Lowest level of a nonomino with free and attractive walls

· A · ·
B C D ·
E F G H
I · · ·

In the union of these 9 unit squares, a particle has the energy ∫|∇ψ|² + ∮αψ², so that ∂ψ/∂n + αψ = 0 on the boundary. Here α = −0.5 along the left of A; and α = 0 (free, or Neumann) on every other wall. Bound the lowest eigenvalue λ, in the continuum. Also bound s = ∫ψ² over the wall with α = −0.5, for the normalized ground state.

Bounds are rounded outwards (lower ones down, upper ones up). Gaps and the bounds on s come from the printed numbers.

A constant ψ gives λ ≤ (−0.5×1)/9 = −1/18. Along a straight run of squares, the energy per unit probability is at least the lowest level of an interval with the same length and end coefficients.

direction | runs | length | α at the ends | level ≥
along x | A | 1 | −0.5, 0 | −0.5956
along x | BCD | 3 | 0, 0 | 0
along x | EFGH | 4 | 0, 0 | 0
along x | I | 1 | 0, 0 | 0
along y | ACF, BEI | 3 | 0, 0 | 0
along y | DG | 2 | 0, 0 | 0
along y | H | 1 | 0, 0 | 0

No square's two runs are cheaper than A's, so slicing gives λ ≥ −0.5956.

From above, try a piecewise bilinear ψ with these corner values:

 · 20 15  ·  ·
12 14 13 11  ·
11 11 11 10 10
10 10 10 10 10
10 10  ·  ·  ·

Summed over A to I, ∫|∇ψ|² = (166 + 34 + 40 + 28 + 6 + 6 + 4 + 0 + 0)/6 = 142/3 and ∫ψ² = (8728 + 5200 + 5422 + 4570 + 3972 + 3972 + 3784 + 3600 + 3600)/36 = 10712/9. The integral of ψ² is 292 where α = −0.5. So λ ≤ −111/1339 ≤ −0.08289.

Hersch's method gives each shared edge its own number p, and adds p∫ψ² over that edge to the energy on one side and −p∫ψ² on the other, which changes nothing in total. Each square then separates into intervals with these Robin coefficients at their ends (α at walls), and λ is at least the lowest square's level. The table gives each interval's two coefficients and its ground state, with rounded constants and coordinates measured within the square, and adds up the exact levels, each rounded down.

square | x ends: ground state | y ends: ground state | level ≥
A | (−0.5, 0): cosh(0.772(1−x)) | (0.58, 0): cos(0.695(1−y)) | −0.5956 + 0.4833 = −0.1123
B | (0, −0.25): cosh(0.522x) | (0.17, 0): cos(0.401(1−y)) | −0.2723 + 0.1607 = −0.1116
C | (0.25, 0.26): cos(0.699x − 0.34) | (0.15, −0.58): cosh(0.774y + 0.20) | 0.4890 − 0.5998 = −0.1108
D | (−0.26, 0): cosh(0.533(1−x)) | (0.18, 0): cos(0.412(1−y)) | −0.2842 + 0.1697 = −0.1145
E | (0, −0.03): cosh(0.174x) | (0.11, −0.17): cosh(0.283y + 0.41) | −0.0304 − 0.0803 = −0.1107
F | (0.03, 0.02): cos(0.223x − 0.13) | (0, −0.15): cosh(0.397y) | 0.0497 − 0.1579 = −0.1082
G | (−0.02, 0.11): cos(0.292x + 0.068) | (0, −0.18): cosh(0.437y) | 0.0852 − 0.1914 = −0.1062
H | (−0.11, 0): cosh(0.338(1−x)) | (0, 0): 1 | −0.1142
I | (0, 0): 1 | (0, −0.11): cosh(0.338y) | −0.1142

Hence λ ≥ −0.1145, set by D. Subdividing tightens this. Each row below uses the optimal p on its grid for the lower bound, and Rayleigh–Ritz with piecewise biquadratic functions for the upper one. Graded parts grow as 1:3:5:… from both ends.

parts per side | numbers p | functions | lower | upper | gap/(−upper) | time
1 | 10 | 53 | −0.1115 | −0.1000 | 12% | 5 ms
2 equal | 56 | 177 | −0.1073 | −0.1014 | 5.8% | 10 ms
4 graded | 256 | 641 | −0.1040 | −0.1023 | 1.7% | 20 ms
8 graded | 1088 | 2433 | −0.10294 | −0.10252 | 0.41% | 70 ms
16 graded | 4480 | 9473 | −0.10267 | −0.10255 | 0.12% | 0.3 s

If α = −0.5 is changed to β, the old ground state shows that the new level is at most −0.10255 + (β + 0.5)s.

β | lower | upper | hence
−0.75 | −0.23392 | −0.23327 | s ≤ 0.526
−0.55 | −0.12222 | −0.12197 | s ≤ 0.394
−0.45 | −0.08577 | −0.08563 | s ≥ 0.335
−0.25 | −0.036438 | −0.036409 | s ≥ 0.264

The best biquadratic trial state has s = 0.362.